Seven quantum particles joined as a network of 10 bonds: bounds from springs

Seven distinguishable particles of mass 1, except that numbers 2 and 5 have mass 10, move in the three-dimensional continuum at zero total momentum. They are bonded along 12, 13, 15, 16, 17, 23, 24, 25, 45, 56, and H = Σpᵢ²/2mᵢ + Σ_bonds v(r), with ħ = 1. Bound the ground-state energy E for v = −1/r and v = r⁴.

Bounds are rounded outwards (lower ones down, upper ones up), and the constants in their formulas in the safe direction. Percentages come from the printed numbers.

If the kinetic energy is at least Σap², with each p conjugate to its bond, then E is at least the sum of the lowest levels e(a) of ap² + v. The naive split divides each particle's 1/2m equally among its bonds. Any springs kr²/2 on the bonds give a split that wastes nothing: if their ground state has ⟨r²⟩ = (3/2)D on a bond, then a = kD²/2 and p = Σₗ⟨rₗ·r⟩pₗ/⟨r²⟩ (optimized Hall–Post). In the tables D, a and e are rounded down in turn, and sums count each bond of a row. For k = 1 the normal modes' z = ω² solve (10z² − 25z + 9)(10z⁴ − 103z³ + 325z² − 392z + 150) = 0, and are 0.4361, 0.7271, 1.680, 2.064, 2.131, 5.762, so Σω = ΣD ≈ 8.106.
bonds | naive a | D | a
12, 15 | 1/10 + 1/80 = 9/80 | 0.61431 | 0.18868
13, 16 | 1/10 + 1/4 = 7/20 | 1.04787 | 0.54901
17 | 1/10 + 1/2 = 3/5 | 1.27442 | 0.81207
23, 56 | 1/80 + 1/4 = 21/80 | 0.80724 | 0.32581
24, 45 | 1/80 + 1/4 = 21/80 | 0.79817 | 0.31853
25 | 1/80 + 1/80 = 1/40 | 0.29644 | 0.04393

For v = −1/r, scaling gives e(a) = −0.25/a. The best springs obey k ∝ 1/D^(3/2), solved by iteration (0.06 s) and rounded.
bond | naive e | e at k = 1 | tuned k | D | a | e
12 (×2) | −2.2223 | −1.3250 | 0.062 | 2.7708 | 0.2379 | −1.0509
13 (×2) | −0.7143 | −0.4554 | 0.015 | 7.1965 | 0.3884 | −0.6437
17 | −0.4167 | −0.3079 | 0.0032 | 19.9962 | 0.6397 | −0.3909
23 (×2) | −0.9524 | −0.7674 | 0.022 | 5.5116 | 0.3341 | −0.7483
24 (×2) | −0.9524 | −0.7849 | 0.039 | 3.7753 | 0.2779 | −0.8997
25 | −10.0000 | −5.6909 | 1 | 0.4347 | 0.0944 | −2.6484
Summing over bonds gives E ≥ −20.0995 (naive), −12.6642 (k = 1) and −9.7245 (tuned k). Parabolas α + 13 kr²/2 that touch v lie above it, so envelope theory gives Σα + (3/2)Σω ≤ −12.9470 + 2.3928 × √13, and E ≤ −4.3196. A Gaussian with variances sD has ⟨H⟩ ≤ 0.59820/s − 4.4430/√s, so E ≤ −8.2498 at s = 0.0725. Write it as exp(−ρ²/4s). Any function of this hyperradius ρ sees at most −0.13294∇² − 18.051/ρ in 18 dimensions, the operator that reproduces those terms, so E ≤ −8.4810.
Thus −9.7245 ≤ E ≤ −8.4810. Relative to the best upper bound, the three splits fall short by 137%, 49% and 15%, and the envelope misses by 49%. Tuning the springs closes 70% of the gap left at k = 1.

For v = r⁴, scaling gives e(a) ≥ 3.79967 a^(2/3). The best springs obey k ∝ D, solved by iteration (0.06 s) and rounded.
bond | naive e | e at k = 1 | tuned k | D | a | e
12 (×2) | 0.885 | 1.2499 | 0.58 | 0.75290 | 0.16438 | 1.1401
13 (×2) | 1.887 | 2.5476 | 0.9 | 1.16216 | 0.60777 | 2.7262
17 | 2.703 | 3.3073 | 1 | 1.29394 | 0.83714 | 3.3750
23 (×2) | 1.557 | 1.7991 | 0.72 | 0.93149 | 0.31236 | 1.7492
24 (×2) | 1.557 | 1.7722 | 0.73 | 0.95009 | 0.32947 | 1.8125
25 | 0.324 | 0.4730 | 0.32 | 0.41044 | 0.02695 | 0.3415
Summing over bonds gives E ≥ 14.799 (naive), 18.5179 (k = 1) and 18.5725 (tuned k). Parabolas α + 3.92 kr²/2 that touch v lie below it, so envelope theory gives Σα + (3/2)Σω ≥ −5.281 + 10.678 × √3.92, and E ≥ 15.860. A Gaussian with variances sD has ⟨H⟩ ≤ 2.6697/s + 138.28 s², so E ≤ 18.808 at s = 0.213. Functions of its hyperradius see at most −0.59327∇² + 0.38412 ρ⁴ in 18 dimensions, so E ≤ 18.746.
Thus 18.5725 ≤ E ≤ 18.746. Relative to the best upper bound, the three splits fall short by 21%, 1.2% and 0.93%, and the envelope misses by 15%. Tuning the springs closes 24% of the gap left at k = 1.